Raising a lower bound with T1 and T2 operators, a few at a time: 7 electrons in 5 orbitals of NiCl₂H₂⁻, with one electron removed

NiCl₂H₂⁻, square planar at the metal. It lies in the yz plane. Bond lengths in Å: Ni–H4, Ni–H5 1.52. We keep 7 electrons in 5 localized ROHF/def2-SVP orbitals of the doublet, and freeze the other 58. Filled in the mean field: 1 = dxy(Ni), 2 = σ(H4–Ni–H5), 3 = py(Cl3). Half filled: 4 = s(H4) − s(H5). Empty: 5 = σ*(H4–Ni–H5).

Let a_p and b_p remove an up and a down electron from orbital p, and E_pq = a_p†a_q + b_p†b_q. Then H = Σ h_pq E_pq + ½ Σ (pq|rs) (E_pq E_rs − δ_qr E_ps) is defined by these rounded integrals, with h_pq = h_qp and (pq|rs) = (qp|rs) = (rs|pq). Any others are set to zero. That can drop small repulsion integrals. With that and the rounding, this H is only a model of the active space. Energies are in millihartree.
h11 = −3040, h22 = −2259, h33 = −1844, h44 = −1863, h55 = −2001, h25 = 302, h34 = −68
(11|11) = 1000, (11|22) = 434, (11|33) = 243, (11|44) = 324, (11|55) = 577, (22|22) = 399, (22|33) = 223, (22|44) = 358, (22|55) = 395, (33|33) = 468, (33|44) = 235, (33|55) = 226, (44|44) = 342, (44|55) = 337, (55|55) = 455
(12|12) = 11, (14|14) = 3, (15|15) = 15, (23|23) = 17, (24|24) = 154, (25|25) = 83, (34|34) = 41, (35|35) = 5, (45|45) = 65
(11|25) = −152, (11|34) = 33, (22|25) = 13, (22|34) = 48, (33|25) = −7, (33|34) = −80, (44|25) = 42, (44|34) = 36, (55|25) = −37, (55|34) = 40
(12|15) = −12, (23|24) = 49, (23|35) = 6, (23|45) = 27, (24|35) = 21, (24|45) = 90, (25|34) = 14, (35|45) = 16

Here we take one electron away, and keep the same orbitals and geometry.

E₀ is the lowest energy of this finite-basis H for N↑ = 3 up and N↓ = 3 down electrons. Write u_p = a_p†a_p and d_p = b_p†b_p for the occupations. ⟨H⟩ is linear in the moments, the expectation values of normal-ordered products, which make up the reduced density matrices (RDMs). As H is real, we can take the state to be real, so that a product and its adjoint have the same moment. We also average every state over exchanging up and down, so that ⟨d1⟩ = ⟨u1⟩ and so on. Minimizing ⟨H⟩ over all values of the moments that meet a chosen set of necessary conditions is a semidefinite program, and gives a lower bound (the variational 2-RDM method, or bootstrap).

The N-representability conditions that we impose are:
- Sum rules: ⟨(N↑ − 3)X⟩ = ⟨(N↓ − 3)X⟩ = 0, where X is 1, a_p†a_q or b_p†b_q.
- The square O†O has ⟨O†O⟩ ≥ 0 for every real combination O of the operators in a chosen basis, so that their moment matrix ⟨A†B⟩ is positive semidefinite. It has a block for each way of changing N↑ and N↓, up to exchanging them: a†a (with b†b and 1), a†b, aa, ba, a†a†, a†b†, a and a†. Complete blocks give the P (pair), Q (hole pair) and G (particle–hole) conditions.

For a cubic operator O, the three-body terms cancel in the anticommutator {O†, O} = O†O + OO†, which we take as its square. So ⟨{O†, O}⟩ ≥ 0 is one more condition on the same moments (Erdahl). Cubic operators in the basis get blocks of their own, with entries ⟨{A†, B}⟩. The blocks are a†aa (with b†ba) and b†aa, which if complete give the T2 condition, and aaa and baa, which give T1.

This H is small enough to diagonalize, so we do that first. To make a trial state, we take the main kets of the exact lowest state, and optimize and round their amplitudes. This trial state, which we don't normalize, gives an upper bound. In its kets, pq creates the singlet pair a_p†b_q† + a_q†b_p†, and pp creates a_p†b_p†.
ψ = 500|11 22 33⟩ − 166|11 33 44⟩ + 131|11 22 34⟩ − 84|11 22 44⟩ + 29|11 23 45⟩ − 26|11 33 55⟩ − 15|11 34 55⟩ + 14|11 25 33⟩ + 8|11 44 55⟩ − 7|22 33 55⟩ − 5|11 24 35⟩ + 4|11 25 44⟩ + 3|33 44 55⟩ − 2|25 33 44⟩
Its energy is U ≈ −8960.426, and its correlation energy, counted from the determinant of its most occupied natural orbitals, is 72. The orbitals hold 2.00, 1.81, 1.84, 0.33 and 0.02 electrons. By the gap we mean U minus the lower bound, and by a gain or loss a rise or fall of the lower bound. We also use E₀ to judge our progress and decide when to stop.

We start with every linear and quadratic operator in the basis. The bound is then −8963.235.

At each step we look for single operators or small groups that would rule out the current minimizer, and shortlist them, mainly by cheap estimates that use ψ. We try each candidate by solving again, and keep the one that raises the bound most per operator. Those that we show or work through are picked afterwards: the winner, and a sample that favours large gains and violations. Choices are made before rounding, and ties or very near ties are broken arbitrarily. Gains, losses and computed bounds follow from the rounded gaps, so a very small gain or loss shows as zero. Moments, matrix entries, weights and other diagnostics are each rounded from unrounded values, so they can disagree in the last digits, or show as zero when small. Numbers are computed in floating point unless they are called proved. Proved bounds are rounded outwards, and the windows between them come from the printed numbers, as do percentages. By the minimizer we mean the optimal moments, taken near their analytic centre if they aren't unique.

The dual solution is a certificate: it writes ⟨H⟩ as the bound plus nonnegative terms, such as weighted squares. A term's slack is its value in ψ, so the slacks add up to the gap and show where the bound, or ψ, falls short. In a tight certificate, an operator's square can therefore have a large weight only if the operator nearly annihilates ψ. A certificate's split into squares isn't unique, so squares that we quote in different places can come from different splits. If a square averages to −v at the minimizer, forcing it up to zero should raise the bound by about kv²/2, where k is its stiffness. A new operator often gains more than that, since it allows other squares too. One extra solve gives the stiffness of every square: 1/k = gᵀ(∇²Φ)⁻¹g, where g is the gradient of that average with respect to the independent moments, and Φ = −μ Σ log det is the interior-point solver's barrier, summed over the blocks and scalar inequalities, at the central path's point with μ = gap/200.

Step 1. The gap is 2.809. We try 12 candidates, and show 5.
Slack in each block or other part of the certificate, leaving out any that rounds to zero: a†a 1.37, a†b 0.51, ba 0.49, a†a† 0.07, a†b† 0.37.
(a) The minimizer has ⟨u2u3⟩ = 0.814 (0.824 in ψ) and ⟨u2d2⟩ = 0.905 (0.898 in ψ). For A = b2†a3a2,
⟨{A†, A}⟩ = ⟨u2⟩ + ⟨u2u3⟩ − ⟨u2d2⟩ − ⟨u2d3⟩ = −0.0022
So O = A has ⟨{O†, O}⟩ = −0.0022, against 0.00082 in ψ.
Adding b2†a3a2 would give the enlarged matrix the lowest eigenvalue −0.0022, whose eigenvector's square has stiffness 22000, which suggests a gain of 0.053. It gains 0.077.
(b) The minimizer has ⟨u1d4⟩ = 0.177 (0.167 in ψ) and ⟨u1⟩ = 0.994 (1.000 in ψ). For A = b1†a4a3 and B = b1†a5a2,
⟨{A†, A}⟩ = ⟨u1⟩ − ⟨u1d3⟩ − ⟨u1d4⟩ + ⟨u3u4⟩ = −0.0008
⟨{A†, B}⟩ = ⟨a2†a5†a4a3⟩ = −0.016, ⟨{B†, B}⟩ = ⟨u1⟩ − ⟨u1d2⟩ − ⟨u1d5⟩ + ⟨u2u5⟩ = 0.08
So O = A + 0.2B has ⟨{O†, O}⟩ = −0.0040, against 0.00020 in ψ.
Adding b1†a5a2 and b1†a4a3 would give eigenvalue −0.0039 and stiffness 33000, so we expect 0.25. They gain 0.412, and separately they gain 0.000 and 0.011.
Gains from other candidates: b1†a4a3 → 0.011; b5†a5a4 → 0.123; b2a5a2 and b4a5a4 → 0.237.
We keep b1†a5a2 and b1†a4a3. To see why b1†a4a3 and b1†a5a2 go together, note that (b1†a4a3)†|11 23 45⟩ = (b1†a5a2)†|11 33 44⟩ and (b1†a4a3)†|11 24 35⟩ = −(b1†a5a2)†|11 33 44⟩. In ψ, |11 23 45⟩, |11 24 35⟩ and |11 33 44⟩ have amplitudes 29, −5 and −166, so they cancel in the adjoint of b1†a4a3 + 0.2 b1†a5a2. Its square averages to 0.00020 in ψ, against 0.0036 for b1†a4a3 alone. The new certificate has b1†a5a2 in the square of b1†a4a3 + 0.2 b1†a5a2, with weight 198.

Step 2. The gap is 2.397. We try 17 candidates, and show 4.
Terms with most slack, taking at most one from each block: the square of a2†a5 + b2†b5 + 0.84 u4 − 3.2 + … with weight 130 has 0.6; the square of b5a5 + 0.38 b4a4 + 0.19 b2a2 − 0.17 b5a2 + … with weight 146 has 0.36; the square of a1†b1† + 0.58 a2†b2† − 0.29 a3†b3† + 0.25 a4†b4† + … with weight 158 has 0.30.
Gains from some candidates: b2†a3a2 → 0.010; b5†a5a4 → 0.024; b5a3a2 → 0.018; b2a5a2 and b4a5a4 → 0.196.
A larger group can help where its members can't. So when progress is slow, we may also add many of a block's operators at once, and repeatedly drop those that the certificate needs least. Of the groups along the way that are small enough for one step (never over 14) and keep over 15% of the gain that the pruning starts with, we take the one that gains most per operator. Blocks that are hardly violated or lack fewer than four operators are left out. A dash means that the operators added gain too little to be worth pruning, or that pruning left no such group. In block a†aa the pruning starts from only 64 of the missing operators.
block | lowest eigenvalue if complete | missing operators | gain from all | group left by pruning | its gain | per operator
a†aa | −0.0093 | 175 | 2.354 | u1a2, u2a5, u3a5, u4a5, d1a5, d2a2, d3a5, d4a2, b4†b2a4, b4†b3a5, d4a5, b5†b2a2, b5†b2a5, d5a5 | 0.844 | 0.060
b†aa | −0.0063 | 48 | 1.820 | b2†a3a2, b2†a5a3, b2†a5a4, b3†a4a3, b4†a5a2, b4†a4a3, b5†a3a2, b5†a4a2, b5†a5a3, b5†a5a4 | 1.307 | 0.131
baa | −0.0080 | 50 | 1.827 | b2a2a1, b5a2a1, b2a5a1, b5a5a1, b2a5a2, b4a5a4 | 0.558 | 0.093
We keep b2†a3a2, b2†a5a3, b2†a5a4, b3†a4a3, b4†a5a2, b4†a4a3, b5†a3a2, b5†a4a2, b5†a5a3 and b5†a5a4.

Step 3. The gap is 1.090. We try 15 candidates, and show 8.
Terms with most slack: the square of a2†a5 + b2†b5 + 0.8 u4 − 2.81 + … with weight 167 has 0.40; the square of a1†b1† + 0.17 a2†b2† + 0.11 a4†b4† + 0.09 a3†b3† + … with weight 408 has 0.11.
(a) The minimizer has ⟨u5d5⟩ = 0.0070 (0.0038 in ψ) and ⟨a2†b4†b5a4⟩ = −0.0183 (−0.0153 in ψ; coefficient 360 in ⟨H⟩, counting every term with this moment). For A = b5†a5a2, B = b4†a5a4 and C = b5†a4a3,
⟨{A†, A}⟩ = ⟨u5⟩ + ⟨u2u5⟩ − ⟨u2d5⟩ − ⟨u5d5⟩ = 0.0062
⟨{A†, B}⟩ = −⟨a2†b4†b5a4⟩ = 0.0183, ⟨{B†, B}⟩ = ⟨u4⟩ + ⟨u4u5⟩ − ⟨u4d4⟩ − ⟨u4d5⟩ = 0.060
⟨{A†, C}⟩ = ⟨a2†a5†a4a3⟩ = −0.0172, ⟨{B†, C}⟩ = ⟨a3†b4†b5a5⟩ = −0.009, ⟨{C†, C}⟩ = ⟨u5⟩ + ⟨u3u4⟩ − ⟨u3d5⟩ − ⟨u4d5⟩ = 0.083
So O = A − 0.3B + 0.2C has ⟨{O†, O}⟩ = −0.0019, against 0.00014 in ψ.
Adding b4†a5a4, b5†a5a2 and b5†a4a3 would give eigenvalue −0.0018 and stiffness 100000, so we expect 0.16. They gain 0.136, though none of them helps alone.
(b) The minimizer has ⟨u5⟩ = 0.0134 (0.0107 in ψ) and ⟨a2†a5⟩ = 0.0084 (0.0109 in ψ; coefficient 1208 in ⟨H⟩). For A = b5a5a1, B = b2a5a1, C = b5a2a1 and D = b2a2a1,
⟨{A†, A}⟩ = 1 − ⟨u1⟩ − 2⟨u5⟩ + ⟨u1u5⟩ + ⟨u1d5⟩ + ⟨u5d5⟩ = 0.0052
⟨{A†, B}⟩ = −⟨a2†a5⟩ + ⟨d1a2†a5⟩ + ⟨d5a2†a5⟩ = 0.0026, ⟨{B†, B}⟩ = 1 − ⟨u1⟩ − ⟨u2⟩ − ⟨u5⟩ + ⟨u1u5⟩ + ⟨u1d2⟩ + ⟨u2d5⟩ = 0.0035
⟨{A†, C}⟩ = −⟨a2†a5⟩ + ⟨u1a2†a5⟩ + ⟨d5a2†a5⟩ = 0.0012, ⟨{B†, C}⟩ = ⟨a2†b5†b2a5⟩ = 0.0000, ⟨{C†, C}⟩ = 1 − ⟨u1⟩ − ⟨u2⟩ − ⟨u5⟩ + ⟨u1u2⟩ + ⟨u1d5⟩ + ⟨u2d5⟩ = 0.003
⟨{A†, D}⟩ = ⟨a2†b2†b5a5⟩ = −0.064, ⟨{B†, D}⟩ = −⟨a2†a5⟩ + ⟨u1a2†a5⟩ + ⟨d2a2†a5⟩ = 0.009, ⟨{C†, D}⟩ = −⟨a2†a5⟩ + ⟨d1a2†a5⟩ + ⟨d2a2†a5⟩ = 0.010, ⟨{D†, D}⟩ = 1 − ⟨u1⟩ − 2⟨u2⟩ + ⟨u1u2⟩ + ⟨u1d2⟩ + ⟨u2d2⟩ = 0.90
So O = A − 0.6B − 0.4C + 0.1D has ⟨{O†, O}⟩ = −0.0028, against 0.0011 in ψ.
Adding b2a2a1, b5a2a1, b2a5a1 and b5a5a1 would give eigenvalue −0.0021 and stiffness 130000, so we expect 0.29. They gain 0.263.
Gains from other candidates: b1†a3a1 → 0.011; b1†a4a1 → 0.010; b2†a4a2 → 0.021; b3†a5a2 → 0.064; b2a2a1, b2a5a1 and b5a5a1 → 0.123; b2a5a2 and b4a5a4 → 0.071.
We keep b2a2a1, b5a2a1, b2a5a1 and b5a5a1. Note that b5a5a1|11 33 55⟩ = b2a2a1|11 22 33⟩. These kets have amplitudes −26 and 500 in ψ, so they cancel in b5a5a1 + 0.052 b2a2a1. Its square averages to 0.00045 in ψ, against 0.0037 for b5a5a1 alone. The new certificate has b2a2a1 in the square of b5a5a1 − 0.67 b2a5a1 − 0.44 b5a2a1 + 0.08 b2a2a1, with weight 141.

Step 4. The gap is 0.827. We try 18 candidates, and show 6.
Slack by part: a†a 0.31, a†b 0.10, ba 0.06, a†a† 0.03, a†b† 0.19, b†aa 0.05, baa 0.09.
(a) The minimizer has ⟨u5d5⟩ = 0.0064 (0.0038 in ψ) and ⟨u2d5⟩ = 0.0044 (0.0035 in ψ). For A = b5†a5a2, B = b4†a5a4 and C = b5†a4a3,
⟨{A†, A}⟩ = ⟨u5⟩ + ⟨u2u5⟩ − ⟨u2d5⟩ − ⟨u5d5⟩ = 0.0051
⟨{A†, B}⟩ = −⟨a2†b4†b5a4⟩ = 0.0163, ⟨{B†, B}⟩ = ⟨u4⟩ + ⟨u4u5⟩ − ⟨u4d4⟩ − ⟨u4d5⟩ = 0.058
⟨{A†, C}⟩ = ⟨a2†a5†a4a3⟩ = −0.0170, ⟨{B†, C}⟩ = ⟨a3†b4†b5a5⟩ = −0.010, ⟨{C†, C}⟩ = ⟨u5⟩ + ⟨u3u4⟩ − ⟨u3d5⟩ − ⟨u4d5⟩ = 0.086
So O = A − 0.2B + 0.2C has ⟨{O†, O}⟩ = −0.0017, against 0.00021 in ψ.
Adding b4†a5a4, b5†a5a2 and b5†a4a3 would give eigenvalue −0.0018 and stiffness 120000, so we expect 0.19. They gain 0.197, though none of them helps alone.
(b) The minimizer has ⟨d2a3†a4⟩ = 0.1697 (0.1677 in ψ; coefficient 192 in ⟨H⟩) and ⟨u2d5⟩ = 0.0044 (0.0035 in ψ). For A = b2†a5a3, B = b3†a5a2, C = b2†a5a4 and D = b5†a3a2,
⟨{A†, A}⟩ = ⟨u2⟩ − ⟨u2d3⟩ − ⟨u2d5⟩ + ⟨u3u5⟩ = 0.08103
⟨{A†, B}⟩ = −⟨a2†b2†b3a3⟩ = −0.04358, ⟨{B†, B}⟩ = ⟨u3⟩ + ⟨u2u5⟩ − ⟨u2d3⟩ − ⟨u3d5⟩ = 0.0818
⟨{A†, C}⟩ = −⟨d2a3†a4⟩ + ⟨u5a3†a4⟩ = −0.1699, ⟨{B†, C}⟩ = −⟨a2†b2†b4a3⟩ = −0.0675, ⟨{C†, C}⟩ = ⟨u2⟩ − ⟨u2d4⟩ − ⟨u2d5⟩ + ⟨u4u5⟩ = 0.819
⟨{A†, D}⟩ = ⟨a2†b2†b5a5⟩ = −0.0610, ⟨{B†, D}⟩ = −⟨a3†b3†b5a5⟩ = 0.006, ⟨{C†, D}⟩ = 0, ⟨{D†, D}⟩ = ⟨u5⟩ + ⟨u2u3⟩ − ⟨u2d5⟩ − ⟨u3d5⟩ = 0.82
So O = A + 0.7B + 0.27C + 0.07D has ⟨{O†, O}⟩ = −0.0014, against 0.00025 in ψ.
Adding b3†a5a2 would give eigenvalue −0.0014 and stiffness 39000, so we expect 0.038. It gains 0.077.
Gains from other candidates: b1†a3a1 → 0.010; b1†a4a1 → 0.010; b3a4a1 → 0.022; b1a5a2 → 0.006.
We keep b3†a5a2, which takes two electrons from σ(H4–Ni–H5) and σ*(H4–Ni–H5) and puts one into py(Cl3). The new certificate has b3†a5a2 in the square of b3†a5a2 − 0.92 b5†a5a3 + 0.89 b2†a5a3 − 0.82 b4†a5a2 + …, with weight 28, and its cross terms with b3†a5a2 supply 46 of the coefficient 192 of ⟨d2a3†a4⟩ in ⟨H⟩.

Step 5. The gap is 0.750. We try 17 candidates, and show 9.
The minimizer has ⟨u4⟩ = 0.172 (0.167 in ψ). For A = b5a4a2 and B = b4a5a2,
⟨{A†, A}⟩ = 1 − ⟨u2⟩ − ⟨u4⟩ − ⟨u5⟩ + ⟨u2u4⟩ + ⟨u2d5⟩ + ⟨u4d5⟩ = 0.0063
⟨{A†, B}⟩ = ⟨a4†b5†b4a5⟩ = 0.00640, ⟨{B†, B}⟩ = 1 − ⟨u2⟩ − ⟨u4⟩ − ⟨u5⟩ + ⟨u2u5⟩ + ⟨u2d4⟩ + ⟨u4d5⟩ = 0.0058
So O = A − B has ⟨{O†, O}⟩ = −0.00070, against 0.00082 in ψ.
Adding b5a4a2 and b4a5a2 would give eigenvalue −0.00036 and stiffness 160000, so we expect 0.010. They gain 0.015, though neither helps alone.
Other candidates:
add | lowest eigenvector of the enlarged matrix | eigenvalue −v | eigenvector's square in ψ | k | kv²/2 | gain
b1†a3a1, b1†a4a1 | 0.7 b1†a4a1 − 0.5 b1†a3a1 + 0.4 b5†a5a4 − 0.3 b5†a5a3 + … | −0.0011 | <0.00001 | 27000 | 0.016 | 0.030
b1†a4a1 | 0.7 b5†a5a4 + 0.6 b1†a4a1 + 0.2 b3†a4a3 + 0.2 b4†a4a3 + … | −0.00046 | 0.000032 | 34000 | 0.004 | 0.009
b2†a4a2 | 0.5 b2†a4a2 − 0.4 b2†a5a3 − 0.4 b3†a5a2 + 0.3 b2†a3a2 + … | −0.00072 | 0.000031 | 130000 | 0.034 | 0.066
b4†a5a3, b5†a5a2, b5†a4a3 | 0.9 b5†a5a2 − 0.3 b4†a5a3 + 0.1 b5†a4a3 | −0.0012 | 0.00016 | 95000 | 0.068 | 0.076
b4†a5a4, b5†a5a2, b5†a4a3 | b5†a5a2 − 0.2 b4†a5a4 + 0.2 b5†a4a3 | −0.0016 | 0.00004 | 130000 | 0.17 | 0.181
b3a4a1 | 0.8 b5a5a1 − 0.6 b2a5a1 − 0.3 b5a2a1 − 0.03 b3a4a1 + … | −0.00010 | 0.00026 | 2500000 | 0.013 | 0.019
b5a4a2, b4a5a2, b5a5a4 | 0.7 b4a5a2 − 0.7 b5a4a2 + 0.02 b5a5a4 | −0.00068 | 0.00011 | 170000 | 0.039 | 0.047
b1a5a2 | 0.8 b5a5a1 − 0.5 b2a5a1 − 0.4 b5a2a1 + 0.1 b1a5a2 + … | −0.000061 | 0.00038 | 580000 | 0.001 | 0.006
We keep b2†a4a2, which takes two electrons from σ(H4–Ni–H5) and s(H4) − s(H5) and puts one into σ(H4–Ni–H5).

Step 6. The gap is 0.684. We try 17 candidates, and show 7.
Terms with most slack: the square of a4†a5 + b4†b5 + 0.86 a2†a4 + 0.86 b2†b4 + … with weight 110 has 0.16; the square of a1†b1† + 0.19 a3†b3† + 0.13 a2†b2† + 0.07 a4†b4† + … with weight 493 has 0.08; the square of b5a5a1 − 0.58 b2a5a1 − 0.41 b5a2a1 + 0.08 b2a2a1 with weight 174 has 0.07.
(a) The minimizer has ⟨u5d5⟩ = 0.0057 (0.0038 in ψ) and ⟨u2d5⟩ = 0.0045 (0.0035 in ψ). For A = b5†a5a2, B = b4†a5a4 and C = b5†a4a3,
⟨{A†, A}⟩ = ⟨u5⟩ + ⟨u2u5⟩ − ⟨u2d5⟩ − ⟨u5d5⟩ = 0.0056
⟨{A†, B}⟩ = −⟨a2†b4†b5a4⟩ = 0.0160, ⟨{B†, B}⟩ = ⟨u4⟩ + ⟨u4u5⟩ − ⟨u4d4⟩ − ⟨u4d5⟩ = 0.057
⟨{A†, C}⟩ = ⟨a2†a5†a4a3⟩ = −0.0174, ⟨{B†, C}⟩ = ⟨a3†b4†b5a5⟩ = −0.010, ⟨{C†, C}⟩ = ⟨u5⟩ + ⟨u3u4⟩ − ⟨u3d5⟩ − ⟨u4d5⟩ = 0.086
So O = A − 0.2B + 0.2C has ⟨{O†, O}⟩ = −0.0012, against 0.00021 in ψ.
Adding b4†a5a4, b5†a5a2 and b5†a4a3 would give eigenvalue −0.0012 and stiffness 150000, so we expect 0.11. They gain 0.118, though none of them helps alone.
(b) The minimizer has ⟨u5d5⟩ = 0.0057 (0.0038 in ψ) and ⟨u2d5⟩ = 0.0045 (0.0035 in ψ). For A = b5†a5a2, B = b4†a5a3 and C = b5†a4a3,
⟨{A†, A}⟩ = ⟨u5⟩ + ⟨u2u5⟩ − ⟨u2d5⟩ − ⟨u5d5⟩ = 0.0056
⟨{A†, B}⟩ = −⟨a2†b4†b5a3⟩ = 0.0116, ⟨{B†, B}⟩ = ⟨u4⟩ + ⟨u3u5⟩ − ⟨u3d4⟩ − ⟨u4d5⟩ = 0.0268
⟨{A†, C}⟩ = ⟨a2†a5†a4a3⟩ = −0.0174, ⟨{B†, C}⟩ = −⟨a4†b4†b5a5⟩ = −0.013, ⟨{C†, C}⟩ = ⟨u5⟩ + ⟨u3u4⟩ − ⟨u3d5⟩ − ⟨u4d5⟩ = 0.09
So O = A − 0.4B + 0.1C has ⟨{O†, O}⟩ = −0.00093, against 0.00028 in ψ.
Adding b4†a5a3, b5†a5a2 and b5†a4a3 would give eigenvalue −0.0010 and stiffness 98000, so we expect 0.049. They gain 0.049, though none of them helps alone.
Gains from other candidates: b1†a3a1 → 0.012; b1†a4a1 → 0.011; b3a4a1 → 0.010; b5a4a2 and b4a5a2 → 0.002; b1a5a2 → 0.006.
We keep b4†a5a4, b5†a5a2 and b5†a4a3. Note that b5†a5a2|11 23 45⟩ = b5†a4a3|11 33 44⟩ and b5†a5a2|11 24 35⟩ = −b5†a4a3|11 33 44⟩. In ψ, |11 23 45⟩, |11 24 35⟩ and |11 33 44⟩ have amplitudes 29, −5 and −166, so they cancel in b5†a5a2 + 0.2 b5†a4a3. Its square averages to 0.0036 in ψ, against 0.0071 for b5†a5a2 alone. The new certificate has b5†a4a3 in the square of b5†a5a2 − 0.26 b4†a5a4 + 0.18 b5†a4a3, with weight 182.

Step 7. The gap is 0.566. We try 33 candidates, and show 7.
Slack by part: a†a 0.30, a†b 0.03, ba 0.03, a†a† 0.02, a†b† 0.10, b†aa 0.03, baa 0.06.
add | eigenvector | −v | in ψ | k | kv²/2 | gain
b1†a3a1 | 0.6 b5†a5a3 + 0.5 b4†a4a3 + 0.4 b1†a3a1 + 0.4 b3†a4a3 + … | −0.00036 | 0.000005 | 28000 | 0.002 | 0.009
b1†a4a1 | 0.7 b5†a5a4 + 0.5 b1†a4a1 + 0.4 b3†a4a3 + 0.2 b3†a5a2 + … | −0.00041 | 0.000018 | 34000 | 0.003 | 0.007
b4a3a1, b1a5a2, b1a4a3 | 0.6 b5a5a1 + 0.5 b1a5a2 − 0.4 b5a2a1 − 0.3 b2a5a1 + … | −0.00026 | 0.00022 | 58000 | 0.002 | 0.007
b3a4a1 | 0.8 b5a5a1 − 0.5 b2a5a1 − 0.3 b5a2a1 − 0.022 b3a4a1 + … | −0.000038 | 0.00019 | 5400000 | 0.004 | 0.008
b3a4a1, b4a4a1 | 0.7 b2a5a1 − 0.6 b5a5a1 + 0.4 b5a2a1 + 0.1 b4a4a1 + … | −0.00019 | 0.000046 | 590000 | 0.011 | 0.028
b2a3a2, b3a4a3, b4a4a3 | 0.9 b4a4a3 − 0.3 b2a3a2 − 0.2 b3a4a3 | −0.00022 | 0.00011 | 130000 | 0.003 | 0.005
b1a5a2 | 0.8 b5a5a1 − 0.4 b2a5a1 − 0.4 b5a2a1 + 0.1 b1a5a2 + … | −0.000037 | 0.00023 | 1700000 | 0.001 | 0.006
We keep b3a4a1 and b4a4a1. The new certificate has b3a4a1 in the square of b5a5a1 − 0.67 b2a5a1 − 0.5 b5a2a1 − 0.03 b3a4a1 + …, with weight 194.

Step 8. The gap is 0.538. We try 39 candidates, and show 8.
(a) The minimizer has ⟨u5d5⟩ = 0.0051 (0.0038 in ψ) and ⟨a1†b5†b1a5⟩ = −0.0007 (0.0000 in ψ; coefficient 30 in ⟨H⟩). For A = b5†a5a4, B = b1†a4a1 and C = b2†a5a4,
⟨{A†, A}⟩ = ⟨u5⟩ + ⟨u4u5⟩ − ⟨u4d5⟩ − ⟨u5d5⟩ = 0.00089
⟨{A†, B}⟩ = ⟨a1†b5†b1a5⟩ = −0.00070, ⟨{B†, B}⟩ = ⟨u1⟩ + ⟨u1u4⟩ − ⟨u1d1⟩ − ⟨u1d4⟩ = 0.00100
⟨{A†, C}⟩ = ⟨a2†a5⟩ − ⟨d4a2†a5⟩ − ⟨d5a2†a5⟩ = 0.0232, ⟨{B†, C}⟩ = ⟨a1†b2†b1a5⟩ = −0.0003, ⟨{C†, C}⟩ = ⟨u2⟩ − ⟨u2d4⟩ − ⟨u2d5⟩ + ⟨u4u5⟩ = 0.82
So O = A + 0.6B − 0.03C has ⟨{O†, O}⟩ = −0.00023, against 0.00014 in ψ.
Adding b1†a4a1 would give eigenvalue −0.00059 and stiffness 22000, so we expect 0.004. It gains 0.010.
(b) The minimizer has ⟨u1u3⟩ = 0.914 (0.918 in ψ) and ⟨a1†b4†b1a4⟩ = −0.0013 (0.0000 in ψ; coefficient 6 in ⟨H⟩). For A = b1†a3a1, B = b4†a4a3, C = b5†a5a3 and D = b2†a3a2,
⟨{A†, A}⟩ = ⟨u1⟩ + ⟨u1u3⟩ − ⟨u1d1⟩ − ⟨u1d3⟩ = 0.0018
⟨{A†, B}⟩ = ⟨a1†b4†b1a4⟩ = −0.00130, ⟨{B†, B}⟩ = ⟨u4⟩ + ⟨u3u4⟩ − ⟨u3d4⟩ − ⟨u4d4⟩ = 0.0079
⟨{A†, C}⟩ = ⟨a1†b5†b1a5⟩ = −0.00070, ⟨{B†, C}⟩ = −⟨a4†b5†b4a5⟩ = −0.00599, ⟨{C†, C}⟩ = ⟨u5⟩ + ⟨u3u5⟩ − ⟨u3d5⟩ − ⟨u5d5⟩ = 0.0057
⟨{A†, D}⟩ = −⟨a1†b2†b1a2⟩ = 0.00040, ⟨{B†, D}⟩ = ⟨a2†b4†b2a4⟩ = 0.00104, ⟨{C†, D}⟩ = ⟨a2†b5†b2a5⟩ = −0.00019, ⟨{D†, D}⟩ = ⟨u2⟩ + ⟨u2u3⟩ − ⟨u2d2⟩ − ⟨u2d3⟩ = 0.0009
So O = A + B + C − 0.8D has ⟨{O†, O}⟩ = −0.0020, against 0.00003 in ψ.
Adding b1†a3a1 would give eigenvalue −0.00071 and stiffness 14000, so we expect 0.004. It gains 0.012.
Gains from other candidates: b2†a5a2 and b4†a4a2 → 0.005; b3†a5a4, b4†a4a2 and b4†a5a3 → 0.028; b4†a3a2 and b4†a5a3 → 0.005; b4a3a1, b1a5a2 and b1a4a3 → 0.006; b2a3a2, b3a4a3 and b4a4a3 → 0.001; b1a5a2 → 0.004.
We keep b1†a3a1, which takes two electrons from dxy(Ni) and py(Cl3) and puts one into dxy(Ni).

Step 9. The gap is 0.526. We try 34 candidates, and show 7.
Gains from some candidates: b1†a4a1 → 0.000; b3†a5a4, b4†a3a2 and b4†a5a3 → 0.023; b3†a5a4, b4†a4a2 and b4†a5a3 → 0.026; b3†a5a4 and b4†a5a3 → 0.009; b4†a4a2 and b4†a5a3 → 0.006; b4†a5a3 → 0.003; b2a3a2, b3a4a3 and b4a4a3 → 0.001.
We again add many operators at once and prune them. In block a†aa the pruning starts from only 64 of the missing operators.
block | lowest eigenvalue if complete | missing operators | gain from all | group left by pruning | its gain | per operator
a†aa | −0.0019 | 175 | 0.488 | – | – | –
b†aa | −0.00062 | 32 | 0.084 | b2†a5a2, b2†a4a3, b3†a5a3, b3†a5a4, b4†a3a2, b4†a4a2, b4†a5a3 | 0.063 | 0.0090
baa | −0.0013 | 44 | 0.172 | b3a3a2, b4a3a2, b3a4a2, b4a4a2, b2a5a2, b2a4a3, b5a4a3, b4a5a4 | 0.069 | 0.0086
We keep b2†a5a2, b2†a4a3, b3†a5a3, b3†a5a4, b4†a3a2, b4†a4a2 and b4†a5a3.

Step 10. The gap is 0.463. We try 23 candidates, and show 4.
Gains from some candidates: b2†a2a1, b5†a2a1 and b5†a5a1 → 0.002; b3†a4a2 → 0.006; b4a3a1 → 0.010; b2a3a2, b2a5a4 and b5a5a4 → 0.003.
We again add many operators at once and prune them. In block a†aa the pruning starts from only 64 of the missing operators.
block | lowest eigenvalue if complete | missing operators | gain from all | group left by pruning | its gain | per operator
a†aa | −0.0015 | 175 | 0.426 | – | – | –
b†aa | −0.00017 | 25 | 0.021 | – | – | –
baa | −0.00077 | 44 | 0.143 | b3a3a2, b4a3a2, b3a4a2, b4a4a2, b2a5a2, b5a5a2, b2a4a3, b5a4a3, b4a5a3, b4a5a4 | 0.079 | 0.0079
We keep b4a3a1, which takes three electrons from dxy(Ni), py(Cl3) and s(H4) − s(H5).

Step 11. The gap is 0.453. We try 22 candidates, and show 7.
Terms with most slack: the square of a2†a5 + b2†b5 + 0.58 u4 − 1.97 + … with weight 134 has 0.11; the square of a2†b2† + 0.57 a4†b4† − 0.52 a1†b1† + 0.35 a3†b4† + … with weight 118 has 0.08; the square of b5a5 + 0.32 b5a2 + 0.32 b2a5 + 0.25 b4a4 + … with weight 208 has 0.025.
add | eigenvector | −v | in ψ | k | kv²/2 | gain
b1†a4a1 | 0.7 b3†a4a3 + 0.4 b4†a4a3 − 0.3 b1†a4a1 + 0.3 b2†a3a2 + … | −0.00011 | 0.000009 | 86000 | 0.001 | 0.001
b1†a5a1 | 0.6 b5†a5a2 − 0.5 b2†a5a2 − 0.4 b3†a5a3 + 0.1 b1†a5a1 + … | −0.000046 | 0.0000094 | 740000 | 0.001 | 0.002
b2†a2a1 | b1†a4a3 + 0.2 b1†a5a2 − 0.06 b2†a2a1 | −0.000023 | 0.00019 | 540000 | <0.001 | 0.000
b3†a3a2 | 0.7 b2†a5a2 + 0.4 b3†a5a3 − 0.3 b4†a5a4 + 0.09 b3†a3a2 + … | −0.0000063 | 0.000048 | 1500000 | <0.001 | 0.000
b3†a4a2 | 0.7 b2†a5a2 − 0.4 b3†a4a2 − 0.4 b2†a4a3 − 0.4 b4†a4a2 + … | −0.00011 | 0.000023 | 460000 | 0.003 | 0.007
b2a3a2, b3a4a3, b4a4a3 | 0.9 b4a4a3 − 0.3 b2a3a2 − 0.2 b3a4a3 | −0.00015 | 0.00011 | 140000 | 0.002 | 0.002
b1a5a2 | 0.8 b5a5a1 − 0.6 b2a5a1 + 0.07 b4a3a1 − 0.06 b1a5a2 + … | −0.000012 | 0.000087 | 5500000 | <0.001 | 0.001
We keep b3†a4a2, which takes two electrons from σ(H4–Ni–H5) and s(H4) − s(H5) and puts one into py(Cl3). The new certificate has b3†a4a2 in the square of b5†a5a2 + 0.99 b2†a5a2 − 0.7 b4†a5a4 − 0.42 b3†a4a2 + …, with weight 43, and its cross terms with b3†a4a2 supply 36 of the coefficient 108 of ⟨a2†b4†b5a3⟩ in ⟨H⟩.

Step 12. The gap is 0.446. We try 12 candidates, and show 4.
Gains from some candidates: b1†a5a1 → 0.003; b3†a3a2 → 0.007; b3a3a1 → 0.001; b1a5a2 → 0.002.
We again add many operators at once and prune them. In block a†aa the pruning starts from only 64 of the missing operators.
block | lowest eigenvalue if complete | missing operators | gain from all | group left by pruning | its gain | per operator
a†aa | −0.0015 | 175 | 0.409 | – | – | –
b†aa | −0.00013 | 24 | 0.016 | – | – | –
baa | −0.00081 | 43 | 0.127 | b3a3a2, b4a3a2, b3a4a2, b4a4a2, b2a4a3, b5a4a3, b4a5a3 | 0.054 | 0.0077
We keep b3a3a2, b4a3a2, b3a4a2, b4a4a2, b2a4a3, b5a4a3 and b4a5a3.

At step 7 we also tried adding many operators at once and pruning them, but got no better small group. With 40 operators added, the bound is −8960.818 and the gap is 0.392. We stop here to keep the program small.

To judge what completing one block would gain, we can add up kv²/2 over the negative eigenvectors that it would have at the last minimizer:
block | lowest eigenvalue | Σ kv²/2 | gain
a†aa | −0.0014 | 0.61 | 0.355
b†aa | −0.00025 | 0.004 | 0.010
aaa | 0 | 0 | 0.000
baa | −0.00053 | 0.057 | 0.073
Completing every cubic block would leave a gap of 0.037.

Call an orbital full if it holds over 1.5 electrons in ψ, empty if under 0.5, and otherwise half-full. This is what the bound loses when a whole class of operators is taken out of the basis, leaving aside the constant and any linear operators:
takes electrons from | puts them into | operators | loss
full, full | full | 2 | 0.138
empty, full | full | 10 | 0.224
empty, empty | full | 2 | 0.053
full, full | empty | 2 | 0.166
empty, full | empty | 8 | 0.671
empty, empty | empty | 2 | 0.075
full, full, full | – | 2 | 0.235
empty, full, full | – | 7 | 0.346
empty, empty, full | – | 5 | 0.393

The sum-of-squares certificate for the conditions that we chose, rounded to rational numbers and verified in exact arithmetic, proves E₀ ≥ −8960.818. These are some of its main squares:
weight | operator | slack
239 | b5†a5a2 − 0.57 b2†a4a3 − 0.2 b3†a5a3 − 0.19 b4†a3a2 + … | 0.001
182 | b5a5a1 − 0.81 b5a2a1 − 0.61 b2a5a1 − 0.12 b4a4a1 + … | 0.017
154 | b2†a3a2 + 0.48 b4†a4a3 − 0.41 b5†a5a3 + 0.33 b4†a5a2 + … | 0.003
117 | b5†a5a3 − 0.44 b4†a5a2 + 0.34 b4†a4a3 + 0.28 b3†a4a3 + … | 0.006
50 | b5†a5a4 + 0.55 b4†a5a2 − 0.37 b2†a4a2 − 0.22 b2†a5a4 + … | 0.003
43 | b5a4a3 + 0.93 b4a4a2 + 0.89 b2a4a3 − 0.73 b4a3a2 + … | 0.013
Note that (b4†a5a2)†|11 33 44⟩ = −(b2†a5a4)†|11 22 33⟩. These kets have amplitudes −166 and 500 in ψ, so they cancel in the adjoint of b4†a5a2 − 0.33 b2†a5a4. Its square averages to 0.0060 in ψ, against 0.085 for b4†a5a2 alone.

With the trial state, we have proved −8960.818 ≤ E₀ ≤ −8960.425, a window of 0.393, or 0.55% of ψ's correlation energy. Our earlier diagonalization gave E₀ ≈ −8960.460, so the lower bound is off by 0.358 and the upper by 0.035.